²¹Ne in the d5/2–s1/2 shell model with a surface delta force

²¹Ne is modelled as two protons and three neutrons outside an inert ¹⁶O core, in the finite basis of the orbits 0d5/2 and 1s1/2 at ε = 0 and 0.9 MeV. They interact only through the surface delta force −4πA δ(Ω₁₂), with all radial integrals set to 1 and A = 1 MeV. Bound the ground-state energy E, the lowest of 201 levels.

After allowing for any numerical error, bounds are rounded outwards (lower ones down, upper ones up). Gaps come from the printed numbers.

Diagonal elements of the interaction V, in MeV:
d5/2–d5/2, J = 0…5: −3.00, −1.63, −0.69, −0.91, −0.29, −1.43
d5/2–s1/2, J = 2, 3: −0.80, −2.00 (T = 0) and −1.20, 0 (T = 1)
s1/2–s1/2, J = 0, 1: −1.00, −1.00
Between J = 0 pairs in d5/2, s1/2, V ≈ [−3.00, −1.73; −1.73, −1.00].

Average over all determinants of protons (d5/2)², neutrons (d5/2)³. Pair counts times means of the unrounded V, isospin 0 then 1, are 3.5·(−1.2857) + 6.5·(−0.6000) for d5/2–d5/2. With Σε = 0, this centroid gives E ≤ −8.39.

H is the sum over 10 pairs of V + (ε₁ + ε₂)/4, whose lowest eigenvalues, with their (J, T), are at least −3.897 (0, 1), −2.741 (3, 0), −2.390 (1, 0) and −1.749 (2, 1). So E ≥ 10·(−3.897) ≥ −38.97. By Sasaki's bound one pair state holds at most (5 − 1)/2 = 2 pairs, so filling the multiplets gives E ≥ 6·(−3.897) + 4·(−2.741) ≥ −34.35.

Minimizing ⟨H⟩ over two-body density matrices that obey necessary conditions gives a lower bound. Coupled to good angular momentum, the matrix has 16 entries, with ⟨T²⟩ ≥ 3/4. D, Q and G require ⟨O†O⟩ ≥ 0 for O = aa, a†a† and a†a, and T1 and T2 require ⟨O†O + OO†⟩ ≥ 0 for a†a†a† and a†a†a, in blocks labelled by the rank and isospin of O. Where a row's optimum clearly violates a block not yet imposed, one is named.
conditions | blocks, largest size | E ≥ | gap | violated eigenvalue | time
D | 8, 2 | −38.97 | 250% | G(1, 0): −0.99 | 10 ms
DQ | 16, 2 | −38.97 | 250% | G(1, 0): −0.99 | 20 ms
DG | 20, 3 | −21.97 | 56% | T2(3/2, 1/2): −0.17 | 20 ms
DQG | 28, 3 | −21.97 | 56% | T2(3/2, 1/2): −0.17 | 30 ms
+T1 | 40, 6 | −21.97 | 56% | T2(3/2, 1/2): −0.17 | 40 ms
+T2 | 55, 18 | −19.50 | 27% | – | 80 ms
From above, Hartree–Fock (60 ms) gives −15.21 and diagonalization (201 states, 10 ms) gives −17.12. So −19.50 ≤ E ≤ −17.12 MeV, with the lower bound from the +T2 row, whose own certificate isn't printed. Gaps to that upper bound are shares of 8.73 MeV, the trial state's gain below the centroid.

In the trial state, the DQG certificate's squares make up its gap of 4.85 MeV (G 90%, D 10%). Of its 12 G blocks, these matter most. Listed, from unrounded values, are the lowest eigenvalue at the DQ optimum, the MeV lost if the block is dropped, its squares' value in the trial state, and the main transitions in its leading square.
block | eigenvalue | loss | value | transitions
(1, 0) | −0.99 | 3.2 | 0.53 | 99% d5/2→d5/2
(3, 0) | −0.99 | 1.3 | 1.68 | 41% s1/2→d5/2, 37% d5/2→s1/2, 22% d5/2→d5/2
(3, 1) | −0.11 | 0.35 | 1.42 | 56% d5/2→d5/2, 23% s1/2→d5/2, 21% d5/2→s1/2
(1, 1) | −0.11 | 0.072 | 0.73 | 51% s1/2→s1/2, 49% d5/2→d5/2

The orbits' occupations (uncertified), and the number of pairs in the fullest J = 0 isotriplet, with I the total spin:
optimum | d5/2 | s1/2 | pairs | ⟨I²⟩
DQ | 3.94 | 1.06 | 10.00 | −105.9
DQG | 3.81 | 1.19 | 2.26 | 0.0
+T1 | 3.81 | 1.19 | 2.26 | 0.0
+T2 | 4.00 | 1.00 | 1.91 | 0.1
Hartree–Fock | 3.93 | 1.07 | 0.75 | 15.8
diagonalization | 3.92 | 1.08 | 1.00 | 3.8
The +T2 optimum is still no state, as an odd number of nucleons has ⟨I²⟩ ≥ 3/4.

The lowest level of each of these spins, with the same H, has these two lower bounds and upper bound:
I | DQG | +T2 | E ≤
1/2 | −21.96 | −19.44 | −15.48
3/2 | −21.82 | −19.09 | −17.12
5/2 | −21.46 | −18.48 | −16.78
7/2 | −20.84 | −17.61 | −15.36
9/2 | −19.70 | −16.47 | −14.30
11/2 | −18.21 | −15.05 | −12.29
13/2 | −16.32 | −13.27 | −11.43
These figures can't order I = 1/2, 5/2 or 7/2 against I = 3/2. Above the I = 3/2 level, I = 9/2 lies at 0.65 to 4.79, I = 11/2 lies at 2.07 to 6.80 and I = 13/2 lies at 3.85 to 7.66 MeV.